Bounds from closed walks for the Hubbard model on the honeycomb lattice at n = 1

Spin-½ electrons move on an infinite two-dimensional lattice with sites A and B in each cell. Each cell's bonds, with the far end's cell offset in brackets, are A–B, B–A(1,0), B–A(0,1). Each site has three bonds.

  H = −Σ_bonds t T_ij + Σ_sites U d_i,

with T_ij = Σ_σ (c†_iσ c_jσ + h.c.), n_i = n_i↑ + n_i↓ and d_i = n_i↑ n_i↓. Here t = 1 and U = 12. There is n = 1 electron per site, and e is the ground-state energy per site. What do closed walks prove about e and ⟨d⟩?

Bounds are rounded outwards (lower ones down, upper ones up). Gaps come from the printed bounds, as does the percentage after “at least”, which is rounded down.

The Langer–Mattis bound. The lattice is bipartite, with A on one side and B on the other, so averaging over particle–hole conjugation makes every ⟨n_iσ⟩ = ½. Then b_iσ = (2n_i,−σ − 1)c_iσ has {b, b†} = 1 and ⟨{c, b†}⟩ = 0, so c and b obey Pauli's principle as two orbitals would. Since d = (c†b + b†c)/4 + n_σ/2, H is quadratic in them apart from U/4 per site, and a level ε of the hopping matrix gives the block [[ε, 1.5], [1.5, 0]] for each spin. Filling the negative levels gives
  e ≥ 3 − avg √(ε² + 9),
where avg is the mean over that matrix's spectrum. The Fermi sea in a staggered magnetic field ±Δ has ⟨d_i⟩ = ¼ − m_i², m_i being its staggered shift of ⟨n_i↑⟩. With |U|m² ≥ 2Δm − Δ²/|U|,
  e ≤ 3 + Δ²/12 − avg √(ε² + Δ²).

At wave vector k the levels solve ε² − 3 − 2 cos k₁ − 2 cos k₂ − 2 cos(k₁ − k₂) = 0. Let w count the walks of j steps to each site. Then Σw², averaged over the start, is M_2j = avg ε^2j.
  From A (and likewise B), by j:
    1: 1 on B(−1,0), B(0,−1), B. Σw² = 3.
    2: 3 on A; 1 on A(−1,0), A(−1,1), A(0,−1), A(0,1), A(1,−1), A(1,0). Σw² = 15.
    3: 5 on B(−1,0), B(0,−1), B; 2 on B(−1,−1), B(−1,1), B(1,−1); 1 on B(−2,0), B(−2,1), B(0,−2), B(0,1), B(1,−2), B(1,0). Σw² = 93.
    4: 15 on A; 8 on A(−1,0), A(−1,1), A(0,−1), A(0,1), A(1,−1), A(1,0); 2 on A(−2,1), A(−1,−1), A(−1,2), A(1,−2), A(1,1), A(2,−1); 1 on A(−2,0), A(−2,2), A(0,−2), A(0,2), A(2,−2), A(2,0). Σw² = 639.
    5: 31 on 3 sites; 18 on 3 sites; 11 on 6 sites; 3 on 6 sites; 2 on 3 sites; 1 on 6 sites. Σw² = 4653.
    6: 93 on A; 60 on 6 sites; 24 on 6 sites; 15 on 6 sites; 3 on 12 sites; 1 on 6 sites. Σw² = 35169.
So M_2 = 3, M_4 = 15, M_6 = 93, M_8 = 639, M_10 = 4653 and M_12 = 35169.

In x = ε², the square root has negative even derivatives and positive odd ones. So Gauss's quadrature overestimates its mean, and Radau's, with an extra node at x = 0, underestimates it.
  One Gauss node, at M_2: e ≥ 3 − √(3 + 9) ≥ −0.4642.
  One Radau node, at M_4/M_2 = 5 with weight M_2²/M_4 = 0.6, and Δ = 5.8: 3 + 841/300 − (0.4) × 5.8 − (0.6)√(5 + 33.64) gives e ≤ −0.2463.
More nodes are zeros of the orthogonal polynomials P_(j+1) = εP_j − a_j P_(j−1), with a_j = 3, 2, 3, 5/3, 44/15, 393/220. Each sum is of weight × square root, and its bound is certified from unrounded values.
  Gauss, to M_6: x² − 8x + 9 = 0 at 1.35425 and 6.64575; 0.68898 × 3.21780 + 0.31102 × 3.95547 ≈ 3.44723, so e ≥ −0.4473.
  Radau, to M_8, Δ = 5.8: 3x² − 29x + 52 = 0 at 2.37818 and 7.28849; 0.19231 × 5.80000 + 0.58792 × 6.00151 + 0.21977 × 6.39754 ≈ 6.04979, so e ≤ −0.2464.
  Gauss, to M_10: 5x³ − 63x² + 204x − 132 = 0 at 0.85976, 3.93308 and 7.80715; 0.49109 × 3.14003 + 0.36018 × 3.59626 + 0.14873 × 4.09965 ≈ 3.44708, so e ≥ −0.4471.
  Radau, to M_12, Δ = 5.8: 44x³ − 633x² + 2555x − 2524 = 0 at 1.46616, 4.84523 and 8.07498; 0.10381 × 5.80000 + 0.50615 × 5.92505 + 0.27609 × 6.20365 + 0.11395 × 6.45871 ≈ 6.04980, so e ≤ −0.2464.
Walks of 16, 24 or 32 steps give −0.4471 ≤ e ≤ −0.2464, in <0.1 s. By Radau's rule the lower formula is at most −0.4470.

Anderson's bound instead spreads one cell of H − μN over equivalent terms of an operator h on the sites A01 B01 A02 B10 A11 B11, numbered from 1, and takes its lowest level over all particle numbers. Sites are named by position, so B10 is site B of cell (1,0). The best weights, at μ = 6.39, round to
  h = −1.94(T_12 + T_23 + T_45 + T_56)/4 − 1.06 T_25 + 1.56(d_1 + d_3 + d_4 + d_6)/4 + 22.44(d_2 + d_5)/2 − 1.3(n_1 + n_3 + n_4 + n_6)/4 − 11.48(n_2 + n_5)/2.
With 0, 1, 2, … electrons the lowest levels are about 0.00, −6.87, −12.04, −12.49, −12.95, −13.23, −13.519, −13.488, −13.472, −13.27, −13.08, −8.17, −1.56. The proved minimum gives e ≥ [−13.5188 + 6.39 × 2]/2 = −0.3694.
Below, U varies, and the best bounds' gap is relative to |upper bound|.
U | Langer–Mattis | cluster | upper bound | gap
3 | −1.0275 | −1.1147 | −0.8406 | 22%
6 | −0.7331 | −0.7224 | −0.4747 | 52%
12 | −0.4471 | −0.3694 | −0.2464 | 50%
24 | −0.2420 | −0.1777 | −0.1245 | 43%
48 | −0.1240 | −0.0864 | −0.0624 | 38%
The cluster is better at U = 6, 12, 24 and 48. At large U the two formulas tend to −6/|U| and −3/|U|.

At U = 12, a matrix-product state of bond dimension 120 on independent strips improves the upper bound to −0.2737, so at least 13% of the gap between the two 32-step bounds lies on the upper side. Thus −0.3694 ≤ e ≤ −0.2737. The lower bound comes from the cluster, as worked above. Since e is concave in U with slope ⟨d⟩, the chord to U = 24 gives ⟨d⟩ ≥ (−0.1777 + 0.2737)/12 ≥ 0.008, and that to U = 6 gives ⟨d⟩ ≤ (−0.2737 + 0.7224)/6 ≤ 0.075. Uncertified, the lower formula's slope is 0.030, and the best trial state has 0.021.